Ground-state bootstrap of a double well coupled to three harmonic modes

On the whole of ℝ⁴, with ħ = 1, H = ½(p_x² + p_y² + p_z² + p_w²) + V and
  V = 0.5(x² − 1)² + 2y² + 0.5x²y² + 2(z − x²)² + 2(w − z)².
Bound the ground energy E₀ on both sides.

Bounds, including derived ones, are rounded outwards (lower ones down, upper ones up). Widths and growth factors come from the printed numbers, and keep two significant digits.

Expanded, V = 2.5x⁴ + 0.5x²y² − 4x²z − x² + 2y² + 4z² − 4zw + 2w² + 0.5. The ground state is invariant under y → −y and x → −x. The partial derivatives of V are
  V_x = 10x³ + xy² − 8xz − 2x
  V_y = x²y + 4y
  V_z = −4x² + 8z − 4w
  V_w = −4z + 4w
Stationarity, ⟨[H, O]⟩ = 0, gives
  O = xp_x: ⟨p_x²⟩ = 10⟨x⁴⟩ + ⟨x²y²⟩ − 8⟨x²z⟩ − 2⟨x²⟩
  O = yp_y: ⟨p_y²⟩ = ⟨x²y²⟩ + 4⟨y²⟩
  O = zp_z: ⟨p_z²⟩ = −4⟨x²z⟩ + 8⟨z²⟩ − 4⟨zw⟩
  O = wp_w: ⟨p_w²⟩ = −4⟨zw⟩ + 4⟨w²⟩
  O = p_z: −4⟨x²⟩ + 8⟨z⟩ − 4⟨w⟩ = 0
  O = p_w: −4⟨z⟩ + 4⟨w⟩ = 0
So E₀ = ⟨ε⟩, with ε = 7.5x⁴ + 1.5x²y² − 10x²z − 2x² + 4y² + 8z² − 8zw + 4w² + 0.5.

Every state has ⟨O†O⟩ ≥ 0, and the ground state also has ⟨O†[H, O]⟩ ≥ 0, as O cannot lower its energy. For O = ∂_x + W, with a polynomial W, these are ⟨P⟩ ≥ 0 and ⟨N⟩ ≥ 0, where
  P = xV_x + W² − W_x, N = ½V_xx − 2WV_x + 0.5|∇W|², and likewise in the other variables.

From below:
  O = ∂_x + 0.4x: P₁ = 10x⁴ + x²y² − 8x²z − 1.84x² − 0.4
  O = ∂_y + 1.9y: P₂ = x²y² + 7.61y² − 1.9
  O = ∂_z + 2.5z − 0.9w − 1.7x²: P₃ = 2.89x⁴ − 12.5x²z + 3.06x²w + 14.25z² − 8.5zw + 0.81w² − 2.5
  O = ∂_w − 0.9z + 1.7w − 0.8x²: P₄ = 0.64x⁴ + 1.44x²z − 2.72x²w + 0.81z² − 7.06zw + 6.89w² − 1.7
  ε − 0.5P₁ − 0.5P₂ − 0.5P₃ − 0.5P₄ = 0.735x⁴ + 0.5x²y² − 0.47x²z − 0.17x²w − 1.08x² + 0.195y² + 0.47z² − 0.22zw + 0.15w² + 3.75
This equals 3.1 + 0.195y² + 0.5x²y² + vᵀGv, where the positive pivots of G's Gaussian elimination show that it is a sum of squares:
  v = (w, z, x², 1), G = [0.15, −0.11, −0.085, 0; −0.11, 0.47, −0.235, 0; −0.085, −0.235, 0.735, −0.54; 0, 0, −0.54, 0.65], pivots ≈ 0.15, 0.39, 0.46, 0.016
Hence E₀ ≥ 3.1.

From above:
  O = ∂_x + 6.5x: N₅ = −130x⁴ − 13x²y² + 104x²z + 41x² + 0.5y² − 4z + 20.125
  O = ∂_y + 2.4y: N₆ = −4.8x²y² + 0.5x² − 19.2y² + 4.88
  O = ∂_z + 2.8z − 0.1w: N₇ = 22.4x²z − 0.8x²w − 44.8z² + 24zw − 0.8w² + 7.925
  O = ∂_w − 0.1z + 2w + 0.1x²: N₈ = 0.8x²z − 0.8x²w + 0.02x² − 0.8z² + 16.8zw − 16w² + 4.005
  −ε − 0.0611N₅ − 0.211N₆ − 0.193N₇ − 0.264N₈ + 0.037V_z + 0.01V_w = 0.443x⁴ + 0.3071x²y² − 0.8888x²z + 0.3656x²w − 0.76388x² + 0.02065y² + 0.8576z² − 1.0672zw + 0.3784w² + 0.5004z − 0.108w − 5.3461625
This equals −5.8 + 0.02065y² + 0.3071x²y² + vᵀGv:
  v = (w, z, x², 1), G = [0.3784, −0.5336, 0.1828, −0.054; −0.5336, 0.8576, −0.4444, 0.2502; 0.1828, −0.4444, 0.443, −0.38194; −0.054, 0.2502, −0.38194, 0.4538375], pivots ≈ 0.38, 0.11, 0.023, 0.064
Hence E₀ ≤ 5.8.

Give weight 1 to x and y and weight 2 to z, w and each momentum. Both conditions, for all O up to a total weight, and stationarity, for products of two such O, form a semidefinite program in the moments. Its least and greatest ⟨H⟩ bound E₀, and its duals are checked exactly. The width between the bounds is relative to the zero-point energy, E₀ − min V ≈ 4.22.

constraints | free moments | lower | upper | width | seconds
⟨V⟩ with position moments only | 14 | 0 | none | — | 0.08
weight 2, without ⟨O†[H, O]⟩ ≥ 0 | 11 | 3.35 | none | — | 0.1
weight 2 (12 operators) | 11 | 3.35 | 5.37 | 0.48 | 0.2
weight 3 (28 operators) | 36 | 4.207 | 4.38 | 0.041 | 0.4
weight 4 (72 operators) | 87 | 4.21777 | 4.21834 | 1.4×10⁻⁴ | 4
weight 5 (144 operators) | 226 | 4.2179416 | 4.2179477 | 1.4×10⁻⁶ | 60

Trial states give E₀ ≤ 4.49 (Hartree product) and E₀ ≤ 4.2179457 (20 oscillator states a variable). The bootstrap's upper bound passes the first at weight 3.

With constraints left out at weight 4, each bound's distance from the opposite end of the best interval, [4.2179416, 4.2179457], grows by the factor in brackets:

restriction | lower | upper
momenta appear in no product | 4.167 (×290) | 5.06 (×2100)
no product of two momenta | 4.2161 (×11) | 4.2210 (×7.7)
no O above weight 2 mixes variables | 4.162 (×320) | 4.48 (×660)
⟨O†O⟩ only to weight 3 | 4.2151 (×16) | 4.2225 (×11)
no O of weight 4 acts on w | 4.21741 (×3.0) | 4.2272 (×23)

The same constraints bound other means. The further columns are uncertified.

mean of | certified at weight 4 | a loose optimum at weight 2, without ⟨O†[H, O]⟩ ≥ 0 | Hartree product state
z | [0.34541, 0.34591] | 1.10 | 0.29
w | [0.34541, 0.34591] | 1.10 | 0.29
x² | [0.34541, 0.34591] | 1.10 | 0.29
y² | [0.24021, 0.24024] | 0.25 | 0.24
z² | [0.38242, 0.38275] | 1.44 | 0.26
w² | [0.48430, 0.48465] | 1.55 | 0.34
x²y² | [0.08045, 0.08057] | 0 within 10⁻⁴ | 0.071
zw | [0.26443, 0.26477] | 1.33 | 0.086
y²w² | [0.11537, 0.11546] | not fixed | 0.081

The covariance of x² and y² is in [−0.00266, −0.00240], so they are anticorrelated. O = x + 0.59xz + 0.4xw − 0.2x³ − 0.03xy² has zero mean, ⟨O[H, O]⟩ ≤ 0.8339 and ⟨O²⟩ ≥ 0.6717, so E₁ − E₀ ≤ 1.242 (diagonalization gives 1.036). The harmonic approximation min V + ½Σω, with min V ≈ 0 and ω ≈ 0.59, 2.24, 2.74, 4.92, gives 5.245, which is provably too high.